One biased qubit and two modes with longitudinal and transverse coupling

With Pauli matrices X, Y, Z and untruncated oscillators a and b, in units of a's quantum,
H = 0.1X + 0.25Z + a†a + 1.5b†b + 0.8Z(a + a†) + 0.6X(b + b†).
Bound the ground energy E from below, by sums of squares and by constraints on the ground state's moments.

Bounds are rounded outwards (lower ones down, upper ones up). Gaps and percentages come from the printed numbers, unless stated otherwise.

H is real. A Ritz state with up to 10 quanta gives E ≤ −0.99179540, which is S ≈ 0.723 below the uncoupled level at −0.269. Dropping the squares A†A with A = 0.8Z + a and 1.5A†A with A = 0.4X + b leaves −0.88 + 0.1X + 0.25Z, so E ≥ −1.1493, a gap of 0.22 S.

Any other squares A†A may be dropped too, if what remains acts on the qubit alone. Letting A combine a, a†, b, b† and qubit operators of the same symmetry gives −1.0904, closing 37% of that gap. Further terms in A, the best pair first, with the runners-up in brackets:
iYa and iYa†: −1.0070, 90% closed (in their place, the pair with iYb would reach about −1.0070 and that with Xb −1.0201).
Xa and Xa†: −0.9974, 96% closed (in their place, the pair with Zb would reach about −1.0033 and that with Xb −1.0049).
Zb and Zb†: −0.9954, 98% closed (in their place, the pair with Za would reach about −0.9968 and that with iYb −0.9972).

Pruned and rounded, such a certificate is H = R + Σ Qᵢⱼvᵢ†vⱼ, with Q positive semidefinite and given by its lower triangle:
v = (X, iY, Z, b, b†, Xa, Xa†, iYa, iYa†),
Q = [0.56; −0.08, 0.295; −0.014, 0.05, 0.011; 0.486, −0.075, 0.016, 1.452; 0.114, −0.075, −0.016, 0, 0.048; 0.032, −0.114, −0.021, −0.036, 0.036, 0.05; 0.032, −0.114, −0.021, −0.036, 0.036, 0.048, 0.05; −0.503, −0.184, −0.02, −0.035, −0.089, 0.045, 0.045, 0.846; −0.069, 0.12, 0.02, −0.089, −0.035, −0.045, −0.045, −0.048, 0.054].
Expanding reproduces H's terms with oscillators, for example:
Za: 0.503 + 0.069 + 0.114 + 0.114 = 0.8
Xb: 0.486 + 0.114 = 0.6
a†a: 0.05 + 0.05 + 0.846 + 0.054 = 1
b†b: 1.452 + 0.048 = 1.5
a: 0.032 + 0.032 − 0.184 + 0.12 = 0
Xa: −0.02 + 0.02 = 0
iYa: −0.021 + 0.021 = 0
iYb: 0.075 − 0.075 = 0
Zb: 0.016 − 0.016 = 0
a²: 0.048 − 0.048 = 0
What remains is R = −1.018, so E ≥ −1.018. This short version closes 83% of the first gap.

Allowing every A that is linear in the oscillators is the same as minimizing ⟨H⟩ over moments of degree 2 with all ⟨A†A⟩ ≥ 0, and gives −0.9951. An eigenstate also has ⟨[H, O]⟩ = 0, which that optimum violates. Of the most violated cases, these four gain most, with shares from unrounded bounds:
[H, Za] = −0.8 − 0.2iYa − Za − 1.2i(Yab + Yb†a) has the mean 0.019. Imposed alone, it closes 6.8% of what is left.
[H, Xa] = 0.8iY − Xa + 0.5iYa + 1.6i(Ya² + Ya†a) has the mean 0.012. Imposed alone, it closes under 1% of what is left.
[H, iYa] = 0.8X + 0.5Xa − iYa − 0.2Za + 1.6(Xa² + Xa†a) − 1.2(Zab + Zb†a) has the mean −0.011. Imposed alone, it closes under 1% of what is left.
[H, Xb] = −0.6 − 1.5Xb + 0.5iYb + 1.6i(Yab + Ya†b) has the mean 0.0055. Imposed alone, it closes under 1% of what is left.
A ground state has ⟨O†[H, O]⟩ ≥ 0 as well, since O cannot lower its energy. The cases that limit the fourth moments are
O = a²: ⟨1.6Za†²a + 2a†²a²⟩ ≤ 0.
O = ab: ⟨0.6Xa†b†a + 0.8Za†b†b + 2.5a†b†ab⟩ ≤ 0.
O = b²: ⟨1.2Xb†²b + 3b†²b²⟩ ≤ 0.

In the table O runs over the products whose commutator fits the degree, and ⟨Oᵢ†[H, Oⱼ]⟩ is a positive matrix.
constraints | moments | lower bound | gap/S | time
degree 2: squares | 32 | −0.9951 | 0.0046 | 10 ms
and [H, O] | 32 | −0.9939 | 0.0029 | 20 ms
and O†[H, O] | 32 | −0.9939 | 0.0029 | 20 ms
degree 4: squares alone | 145 | −0.9951 | 0.0046 | 90 ms
and O†[H, O] for O = a², ab, b² | 145 | −0.99196 | 2.3e-4 | 70 ms
and [H, O] | 145 | −0.991853 | 8.0e-5 | 80 ms
and O†[H, O] | 145 | −0.99179552 | 1.7e-7 | 0.2 s
Squares of degree 4 alone gain nothing, as their quartic terms cannot cancel. The solver's residuals are bounded with the ground state's ‖aᵏψ‖ ≤ 0.8ᵏ and ‖bᵏψ‖ ≤ 0.4ᵏ, which follow from taking those powers for O. Maximizing ⟨H⟩ under the last row's constraints gives E ≤ −0.991763 with no trial state.

With ⟨H⟩ held below the Ritz bound, the sixth row encloses these moments of the equal mixture of ground states:
moment | first row's optimum (uncertified) | proved
⟨X⟩ | −0.135 | [−0.1350, −0.1341]
⟨Z⟩ | −0.911 | [−0.9273, −0.9265]
⟨Za⟩ | −0.725 | [−0.7229, −0.7226]
⟨Xb⟩ | −0.177 | [−0.1713, −0.1710]
⟨a²⟩ | 0.580 | [0.5780, 0.5783]
⟨a†a⟩ | 0.560 | [0.5615, 0.5620]
⟨b†b⟩ | 0.039 | [0.0355, 0.0357]